Two-sided bounds on the ionization energies of FCP

FCP is linear, in the order F–C–P along z. It has F–C = 1.28 Å and C–P = 1.55 Å. Ĥ is the Coulomb Hamiltonian of 10 electrons (20 more are frozen) in 9 orbitals: 2π⁴ 9σ² 3π⁴ of Hartree–Fock (RHF) in cc-pVDZ, and the 4 virtual combinations closest to the STO-3G space. Its rounded integrals define a finite-basis problem, not the continuum one. Energies are in eV, with totals counted from E(RHF) = −477.965 Eh. The Fock levels are 2π −20.68 (89% on F), 9σ −14.17 (84% on P), 3π −10.40 (53% on P), 4π 5.40 (49% on C), 10σ 10.11 (48% on C) and 11σ 21.83 (50% on C). Percentages are uncertified weights of orbitals on atoms and, below, of vectors in excitations i → a of the RHF determinant (only the largest are listed).

ψ is the lowest of 1386 ¹A₁ states (in C₂v). Bound the vertical ionization energies I₁ ≤ I₂ ≤ …, counted within each symmetry, to ²B₂ and ²A₁ states of FCP⁺ in the same orbitals, with trial spaces of up to n + 1 holes and n particles (1h, 2h1p, …) and sharp floors under higher levels. Bounds are rounded outwards. Widths are taken from the printed bounds; other table entries, intermediate steps and diagnostics use unrounded values.

As exceptions, the intervals for I + ε and comparisons between bounds come from the printed numbers. In the tables, the Ritz value θ₁ is an upper bound, and so is rounded up.

A converged Temple bound fixes ψ's energy at −2.3315. Counted from there, Ritz values θ_j are upper bounds on I_j. Let W be the Gram matrix of their residuals, with W₁₁ = σ₁². Let β_m be level m + 1, rounded down after an untimed diagonalization and proved by a Cholesky factorization, so that I_(m+1) ≥ β_m. If θ_m < β_m, the eigenvalues of the m×m matrix θ_j δ_jk − W_jk/√((β_m − θ_j)(β_m − θ_k)) are lower bounds on I₁ to I_m (Lehmann; Temple for m = 1).

²B₂ has 2212 states, beginning with 92% 3π hole, 95% 3π² → 4π, 96% 3π² → 4π and 86% 3π² → 4π, and β₁ = 16.45, β₂ = 17.22 and β₃ = 18.28. The bare 3π hole has θ = 10.404 + 2.332, and 13% of its variance is from 2h1p terms; its largest part is 35% 3π³ → 4π². At 4h3p, θ₁ = 10.768, θ₂ = 16.466, W₁₁ = 2.898, W₂₂ = 0.8140 and |W₁₂| = 0.3896. Temple gives I₁ ≥ 10.768 − 2.898/(16.45 − 10.768) ≈ 10.25. For m = 2 the diagonal is 10.768 − 2.898/6.452 = 10.32 and 16.466 − 0.8140/0.754 = 15.39, and the coupling 0.3896/√(6.452×0.754) = 0.177, so I₁ ≥ 10.31 and I₂ ≥ 15.39.
space | size | ms | θ₁ | σ₁ | I₁ ≥ (m = 1) | I₁ ≥ (m = 2) | I₁ ≥ (m = 3) | I₂ without β₁
1h | 2 | 9 | 12.74 | 7.70 | −3.23 | – | – | ≤ 23.01
2h1p | 27 | 12 | 12.43 | 7.31 | −0.87 | – | −108 | [−9.10, 17.34]
3h2p | 203 | 16 | 10.82 | 2.21 | 9.94 | −74.88 | −16.34 | [10.05, 17.02]
4h3p | 728 | 59 | 10.77 | 1.70 | 10.25 | 10.31 | 10.38 | [16.01, 16.47]
5h4p | 1484 | 400 | 10.7147 | 0.250 | 10.7037 | 10.7049 | 10.7063 | [16.34, 16.46]
6h5p | 2009 | 1400 | 10.7139 | 0.105 | 10.7119 | 10.7121 | 10.7123 | [16.4486, 16.4502]
At 4h3p, m = 3 is 1.3 times as tight as Temple. At 3h2p, m = 2 is 97 times looser than Temple.

²A₁ has 2212 states, beginning with 89% 9σ hole, 71% 3π² → 10σ, 63% 9σ 3π → 4π and 83% 9σ 3π → 4π, and β₁ = 20.48, β₂ = 20.67 and β₃ = 21.13. The bare 9σ hole has θ = 14.165 + 2.332, and 14% of its variance is from 2h1p terms; its largest part is 59% 9σ 3π² → 4π². At 2h1p, Temple gives I₁ ≥ 15.821 − 7.350²/(20.48 − 15.821) ≈ 4.22.
space | size | ms | θ₁ | σ₁ | I₁ ≥ (m = 1) | I₁ ≥ (m = 2) | I₁ ≥ (m = 3)
1h | 1 | 5 | 16.50 | 8.42 | −1.29 | – | –
2h1p | 27 | 14 | 15.83 | 7.35 | 4.22 | – | –
3h2p | 201 | 17 | 14.18 | 3.12 | 12.62 | – | –
4h3p | 731 | 63 | 14.02 | 1.73 | 13.54 | −5.05 | 13.57
5h4p | 1481 | 460 | 13.948 | 0.502 | 13.909 | 13.910 | 13.911
6h5p | 2011 | 1300 | 13.9432 | 0.0820 | 13.9421 | 13.9421 | 13.9422
At 4h3p, m = 2 is 40 times looser than Temple.

The best bounds, including those from β, compare with Koopmans' theorem (ε is the Fock level, as rounded) as follows, for the distinct tabulated levels enclosed to within 2 eV:
state | largest part | I | width/I | Koopmans' −ε | I + ε
1 ²B₂ | 92% 3π hole | [10.7123, 10.7139] | 0.015% | 10.40 | [0.3123, 0.3139]
1 ²A₁ | 89% 9σ hole | [13.9422, 13.9432] | 0.0072% | 14.17 | [−0.2278, −0.2268]
2 ²B₂ | 95% 3π² → 4π | [16.45, 16.4502] | 0.0012% | – | –